Three electrons on a ring with two barriers

Three electrons (ħ = m = 1) move in the continuum on a ring of circumference 8, with −4 ≤ x ≤ 4, in the potential v(x) = χ[−2.5, −1.5] + 0.5χ[1.5, 2.5], where χ is 1 on its interval and 0 elsewhere. They have the softened Coulomb repulsion w(r) = 2/√(r² + 1) along the chord r = (8/π)|sin(πΔx/8)|. E is the lowest doublet without flux. What does a flux Φ of half a quantum do?

Bounds, including those on w and one-electron levels, are rounded outwards (lower ones down, upper ones up). Tabulated gaps come from the printed numbers.

The lowest one-electron levels are:
Φ | orbital | free wavenumber | energy to first order in v | certified at least
0 | 1 | 0 | 0 + 0.187 | 0.134
0 | 2, 3 | ±(1/4)π | 0.308 + 0.188 ± 0.169 | 0.325, 0.620
0 | 4, 5 | ±(1/2)π | 1.234 + 0.188 ± 0.119 | 1.296, 1.565
½ | 1, 2 | ±(1/8)π | 0.077 + 0.188 ± 0.061 | 0.177, 0.231
½ | 3, 4 | ±(3/8)π | 0.694 + 0.188 ± 0.049 | 0.836, 0.941
Dropping w gives E ≥ 2 × 0.134 + 0.325 = 0.593, and w ≥ w(8/π) ≥ 0.731 for each of three pairs raises that to 2.786.

A preliminary trial state gives E ≤ 3.63. Bazley's inequality w ≥ P[P(w + c)⁻¹P]⁻¹P − c holds for any projection P and shift c > 0. If P keeps the orbital products with energy under the cutoff 3.63 + 3c, all others stay at or above 3.63, and a finite matrix gives the bound. Projected singly, the pairs in the orbitals (1,1,2), even or odd under exchange, would trade means for harmonic means:
pair | number | ⟨w⟩ | 1/⟨1/(w + 0.7)⟩ − 0.7
(1,1) even | 1 | 1.156 | 1.071
(1,2) odd | 1.5 | 1.157 − 0.325 ≈ 0.832 | 0.820
(1,2) even | 0.5 | 1.157 + 0.325 ≈ 1.482 | 1.412
First order is about 0.593 + 1.156 + 1.5 × 0.832 + 0.5 × 1.482 ≈ 3.738. The cutoff 5.73 keeps 90 doublets and gives 3.624. The best trial state's main configurations in the first eight orbitals have these uncertified weights.
orbitals | energy | in that matrix's lowest state | in the best trial state
(1,1,2) | 2 × 0.134 + 0.325 = 0.593 | 0.9157 | 0.9151
(2,3,3) | 0.325 + 2 × 0.620 = 1.565 | 0.0353 | 0.0354
(1,3,4) | 0.134 + 0.620 + 1.296 = 2.050 | 0.0161 | 0.0162
(1,2,5) | 0.134 + 0.325 + 1.565 = 2.024 | 0.0160 | 0.0161
(1,2,3) | 0.134 + 0.325 + 0.620 = 1.079 | 0.0104 | 0.0104
(1,1,4) | 2 × 0.134 + 1.296 = 1.564 | 0.0023 | 0.0024
(2,4,4) | 0.325 + 2 × 1.296 = 2.917 | 0.0015 | 0.0016
all others | – | 0.0027 | 0.0028

Rayleigh–Ritz gives upper bounds, and gaps are relative to w's effect, 3.03.
c | cutoff | states | lower | upper | gap | time
0.7 | 5.73 | 90 | 3.62434 | 3.62505 | 0.023% | 50 ms
2 | 9.63 | 226 | 3.624753 | 3.624835 | 0.0027% | 60 ms
5 | 18.63 | 622 | 3.624795 | 3.624816 | 0.00069% | 0.20 s
At the fixed cutoff 9.63, c = 0.1 gives 3.624665, c = 1 gives 3.624725, c = 2 gives 3.624753 and c = 2.2 gives only the omitted states' 9.63 − 3 × 2.2 = 3.03. Altogether 3.624795 ≤ E ≤ 3.624816. Even without w, the enclosures of the orbital energies would leave a gap of 1.4×10⁻⁵.

The same method encloses the other states.
state | bound without w | main orbitals and weight | lower | upper | minus E
lowest quartet at Φ = 0 | 1.079 | (1,2,3), 99% | 3.830035 | 3.830060 | [0.205219, 0.205265]
lowest doublet at Φ = ½ | 0.585 | (1,1,2), 88% | 3.611505 | 3.611524 | [−0.013311, −0.013271]
lowest quartet at Φ = ½ | 1.244 | (1,2,3), 99% | 3.995506 | 3.995528 | [0.370690, 0.370733]
The flux lowers the ground state by between 0.013271 and 0.013311. The ground state is a doublet at both fluxes.

Other repulsions give:
w | ground state at Φ = 0 | at Φ = ½ | shift
0.2/√(r² + 1) | doublet [0.90785, 0.90788] | doublet [0.90174, 0.90177] | [−0.00614, −0.00608]
0.5/√(r² + 1) | doublet [1.37292, 1.37294] | doublet [1.36780, 1.36783] | [−0.00514, −0.00509]
1/√(r² + 1) | doublet [2.13638, 2.13641] | doublet [2.13049, 2.13052] | [−0.00592, −0.00586]
3/√(r² + 1) | doublet [5.06947, 5.06950] | doublet [5.04536, 5.04540] | [−0.02414, −0.02407]